Bosons with frustrated hopping on the kagome lattice at fixed chemical potential: moment bootstrap

Each site of the infinite kagome lattice (corner-sharing triangles) holds any number of bosons, n = b†b. A site has 4 neighbours.
H = Σ_⟨ij⟩ (b_i†b_j + h.c.) + 5 Σ n_i(n_i − 1) − 5 Σ n_i.
Bound e, the lowest energy per site over all particle numbers.

Bounds and proved ranges are rounded outwards (lower ends down, upper ends up). Gaps come from the rounded bounds.

For a first lower bound, dropping (b_i + b_j)†(b_i + b_j) ≥ 0 from every bond leaves 5n(n − 1) − 9n on each site. For n = 0, 1, 2, … this convex function starts 0, −9, −8, 3, so e ≥ −9.

Trial states give the upper bounds −5.050 from a mean-field product with ⟨n⟩ = 1.04 and |⟨b⟩| = 0.53; −5.292 from a product of clusters of 3 sites.

The bootstrap works with the moments of a large periodic lattice's ground state, which stays a ground state when averaged over the space group, complex conjugation and the global phase. Let 1 be a neighbour of site 0, and average over the choices. Then
e = −5⟨n⟩ + 5⟨b†²b²⟩ + 4⟨b₀†b₁⟩.
Minimizing this under constraints that the ground state obeys gives a lower bound. For any operators O, the matrix ⟨O†O′⟩ is positive (positivity), and ⟨[H, O]⟩ = 0 (stationarity). As no O can lower the energy, the matrix G(O, O′) = ½⟨O†[H, O′] + O′†[H, O]⟩ is positive too (stability). For example,
G(b, b) = 5⟨n⟩ − 10⟨b†²b²⟩ − 4⟨b₀†b₁⟩
G(b†, b†) = −5 + 15⟨n⟩ + 10⟨b†²b²⟩ + 4⟨b₀†b₁⟩
G(n, n) = −4⟨b₀†b₁⟩
G(b², b²) = −20⟨b†³b³⟩ − 8⟨b₀†²b₀b₁⟩
G(b†b², b†b²) = −5⟨b†²b²⟩ − 25⟨b†³b³⟩ − 10⟨b†⁴b⁴⟩ − 8⟨b₀†²b₀b₁⟩ − 4⟨b₀†³b₀²b₁⟩
G(b†², b†²) = 120⟨n⟩ + 120⟨b†²b²⟩ + 20⟨b†³b³⟩ + 16⟨b₀†b₁⟩ + 8⟨b₀†²b₀b₁⟩
G(b, b†b²) = −5⟨b†²b²⟩ − 10⟨b†³b³⟩ − 4⟨b₀†²b₀b₁⟩

The first rung is positivity for the operators 1, b₀², b₀³, and b, b† and n on site 0 and its 4 neighbours. Later rungs add stationarity and stability, which grow with the moments in use, and these groups of operators with their adjoints (not counting any that the first rung has):
hops (8 operators): b_i†b_j, n_j on bonds at site 0
far (44 operators): b within three steps
two-step (28 operators): b_i†b_k for two-step paths that contain site 0, other than the hops
cubics (42 operators): b_i, n_i b_i, n_i b_j, b_i†b_j² on the hops' bonds
pairs (17 operators): b_i², b_i b_j there
quartics (25 operators): b_i†²b_i², b_i†²b_i b_j, n_i n_j there
integers: ⟨O†(n₀ − m)(n₀ − m − 1)O′⟩ is positive, for m = 0…3 and O of degree 2 or less
Each dual certificate is checked in interval arithmetic. Its residual is controlled by a priori bounds ⟨b†ᵏbᵏ⟩ ≤ 1.9, 1.8, 1.0, 0.84, … for k = 1, 2, …, which follow from G(bᵏ, bᵏ) ≥ 0.

Each row keeps the earlier constraints. Where there was a choice, the first column shows the gap that each candidate would leave, and the best was taken. Gaps to −5.292 are relative to the size of the best trial state's hopping energy, which is 0.497.
gap if added | added | moments | largest matrix | e ≥ | gap | seconds (other candidates excluded)
– | first rung | 9 | 6 | −7.201 | 384% | 0.02
– | stationarity and stability | 15 | 6 | −7.201 | 384% | 0.02
hops 157%, far 384%, two-step 275%, cubics 188%, pairs 384%, quartics 343%, integers 344% | hops | 58 | 14 | −6.073 | 157% | 0.05
far 157%, two-step 112%, cubics 124%, pairs 138%, quartics 93%, integers 157% | quartics | 154 | 39 | −5.754 | 93% | 0.1
far 93%, two-step 78%, cubics 86%, pairs 93%, integers 91% | two-step | 368 | 67 | −5.682 | 78% | 0.4
far 78%, cubics 76%, pairs 78%, integers 77% | cubics | 509 | 67 | −5.672 | 76% | 0.9
far 74%, pairs 76%, integers 75% | far | 848 | 67 | −5.659 | 74% | 3
pairs 74%, integers 72% | integers | 861 | 67 | −5.650 | 72% | 3
– | pairs | 861 | 67 | −5.650 | 72% | 3
The last rung has 104 stationarity equations. Its gap is 131% without stability, 112%* without quartics, 84% without hops, 76% without two-step, 76% without cubics, 74% without far, 74% without integers and still 72% without stationarity or without pairs. An asterisk means that the solver stalled short of the optimum, and the entry is the best that was certified with those constraints or some of them.

Some optimal moments of the first and last rungs follow. They are uncertified, and quantities at an optimum use their unrounded values. Extremizing a moment on the last rung, with the energy held below the best trial state's, proves a range for it. A dash marks a first-rung moment that isn't in e.
moment | first rung | last rung | proved range
⟨n⟩ | 1.20 | 1.01 | 0.91 to 1.12
⟨b†²b²⟩ | 0.24 | 0.11 | 0.05 to 0.32
⟨b₀†b₁⟩ | −0.60 | −0.29 | −0.36 to −0.17
⟨n₀n₁⟩ | – | 1.01 | 0.79 to 1.22
⟨b†³b³⟩ | – | 0.002 | −0.001 to 0.014
At the last optimum, G(b, b†b²)² ≤ G(b, b) G(b†b², b†b²) reads 0.0256² ≤ 5.07 × 0.632. The bounds leave open whether the density is exactly 1. In all, −5.650 ≤ e ≤ −5.292. Fitted to the last rung's moments, the operator A ≈ b₀ + 3.33n₀b₀ + 0.77 Σ_j b_j − 0.013n₀ Σ_j b_j + 0.79 Σ_j n_j b_j has ⟨A†A⟩ = 0.021 before rounding, against 1.0 for its first term alone, so its square is a nearly tight constraint.

With stationarity, stability, hops, quartics and two-step added, at other chemical potentials:
coefficient of Σ n | e ≥ | trial state's e | ⟨n⟩
0 | −1.01 | −0.65 | 0.33 to 0.99
−5/2 | −3.26 | −2.79 | 0.70 to 1.13
−15/2 | −8.54 | −7.99 | 0.95 to 1.70
−10 | −12.35 | −11.55 | 1.22 to 2.00